How much do the electrons of Ho¹¹⁺ repel?

The holmium ion Ho¹¹⁺ has 56 electrons and a fixed nucleus, with H = Σᵢ(−½∇ᵢ² − 67/rᵢ) + W (continuum, nonrelativistic, atomic units), where W sums 1/rᵢⱼ over 1540 pairs. Bound ⟨W⟩ and ⟨Σ1/rᵢ⟩ in an exact ground state, of energy E.

Bounds are rounded outwards (lower ones down, upper ones up). The gap and percentages come from the printed numbers.

The Hartree–Fock determinant [Kr] 4d¹⁰ 4f⁸ 5s² ⁷F gives E ≤ −12030. So for any number t, a lower bound L on H + tW gives, in the ground state, t⟨W⟩ ≥ L − E ≥ L + 12030. Smearing the 56 electrons to Gaussians of width s lowers their repulsion, and their difference from a screening charge (charges q shaped like exp(−r²/a²)) has a positive Coulomb energy. Dropping that square gives Onsager's inequality W ≥ Σᵢu(rᵢ) − D, with u(r) = maxₛ[Σq erf(r/√(a² + s²))/r − 1/(√(2π)s)] and D = ΣΣqq′/√(π(a² + a′²)). That leaves independent electrons, whose lowest levels we add up. At t = 0, (q, a) = (2.2, 0.024), (7.6, 0.076), (16.4, 0.19), (29.3, 0.52) gives D ≤ 4340.83 (the unrounded sum of self-energies near 80.5, 303, 565, 659 and cross terms near 237, 213, 140, 687, 478, 979). At a few radii, with one term for each Gaussian and the smeared electron's self-energy last, adding the terms as rounded:

r | best s | u(r) | screened charge 67 − ru
0.01 | 0.015 | 84 + 110 + 97 + 64 − 27 = 328 | 63.7
0.03 | 0.020 | 61 + 104 + 96 + 63 − 20 = 304 | 57.9
0.1 | 0.041 | 21.9 + 68.3 + 87.4 + 62.6 − 9.7 = 230.5 | 44.0
0.3 | 0.097 | 7.3 + 25.3 + 52.1 + 56.4 − 4.1 = 137.0 | 25.9
1 | 0.33 | 2.20 + 7.60 + 16.40 + 28.67 − 1.21 = 53.66 | 13.3
3 | 1.3 | 0.73 + 2.53 + 5.46 + 9.74 − 0.31 = 18.15 | 12.6

Lower bounds on the filled levels of −½∇² − 67/r + u are 1s² −1931.16, 2s² −320.25, 2p⁶ −307.09, 3s² −78.22, 3p⁶ −72.06, 3d¹⁰ −60.27, 4s² −21.79, 4p⁶ −19.25, 4d¹⁰ −14.58, 5s² −8.59, 4f⁸ −8.57, so E ≥ −7927.48 − 4340.83 ≥ −12269. That gap, 239 or 2.0% of the upper bound's size, gets divided by t, so t can't be small, while a large t distorts the atom.

The ground state's kinetic energy is |E| (virial theorem), so rescaling it gives the sharper 2|E| − t⟨W⟩ ≤ 2√(|E||L|). As |E| − √(|E||L|) grows with |E| here, 12030 may stand for |E|. The table shows both versions.

t | L | ⟨W⟩, plain | ⟨W⟩, rescaled
−1 | −17395 | ≤ 5365 | ≤ 4872
−0.95 | −17091 | ≤ 5328 | ≤ 4861
−0.7 | −15642 | ≤ 5160 | ≤ 4822
−0.5 | −14572 | ≤ 5084 | ≤ 4841
−0.3 | −13584 | ≤ 5180 | ≤ 5023
−0.2 | −13123 | ≤ 5465 | ≤ 5347
−0.1 | −12684 | ≤ 6540 | ≤ 6454
0.1 | −11885 | ≥ 1450 | ≥ 1454
0.2 | −11533 | ≥ 2485 | ≥ 2511
0.3 | −11210 | ≥ 2733 | ≥ 2781
0.5 | −10646 | ≥ 2768 | ≥ 2852
0.7 | −10192 | ≥ 2625 | ≥ 2734
1 | −9628 | ≥ 2402 | ≥ 2535

At t = −0.7, with u and D multiplied by 0.3, (q, a) = (1.6, 0.021), (6.6, 0.061), (15.6, 0.15), (32.1, 0.31) gives 0.3D ≤ 1793.66 (the unrounded sum of self-energies near 14.6, 85.5, 194, 398 and cross terms near 55.4, 55.8, 56.0, 215, 227, 492) and, per electron, the lower bounds 1s² −2132.07, 2s² −473.05, 2p⁶ −468.31, 3s² −186.07, 3p⁶ −183.44, 3d¹⁰ −178.50, 4s² −96.29, 4p⁶ −94.86, 4d¹⁰ −92.19, 4f¹⁰ −88.59, so H + tW ≥ −13847.42 − 1793.66 ≥ −15642. Hence ⟨W⟩ ≤ 2(12030 − √(12030 × 15642))/(−0.7) ≤ 4822.

At t = 0.5, with u and D multiplied by 1.5, (q, a) = (4.7, 0.037), (16, 0.15), (16.7, 0.45), (9.6, 1.4) gives 1.5D ≤ 4284.04 (the unrounded sum of self-energies near 357, 1021, 371, 39.4 and cross terms near 824, 294, 54.5, 953, 185, 185) and, per electron, the lower bounds 1s² −1852.15, 2s² −266.63, 2p⁶ −248.97, 3s² −47.54, 3p⁶ −40.17, 3d¹⁰ −26.24, 4s² −5.70, 4p⁶ −3.41, 20 at the edge of the continuum −0.01, so H + tW ≥ −6361.94 − 4284.04 ≥ −10646. Hence ⟨W⟩ ≥ 2(12030 − √(12030 × 10646))/0.5 ≥ 2852.

So 2852 ≤ ⟨W⟩ ≤ 4822, around the determinant's 4126. The width is 48% of that value and 8.2 times the energy gap, and rescaling removed 15% of the plain interval. The virial theorem also gives 67⟨Σ1/rᵢ⟩ = ⟨W⟩ + 2|E|, so ⟨Σ1/rᵢ⟩ is between (2852 + 24060)/67 ≥ 401 and (4822 + 24538)/67 ≤ 439. The determinant has 2 × 66.5 + 2 × 15.5 + 6 × 15.5 + 2 × 5.9 + 6 × 5.8 + 10 × 5.7 + 2 × 2.5 + 6 × 2.4 + 10 × 2.2 + 8 × 1.9 + 2 × 1.1 ≈ 419, subshell by subshell. The ratio of repulsion to nuclear attraction, ⟨W⟩/(⟨W⟩ + 2|E|), lies between 0.104 and 0.167.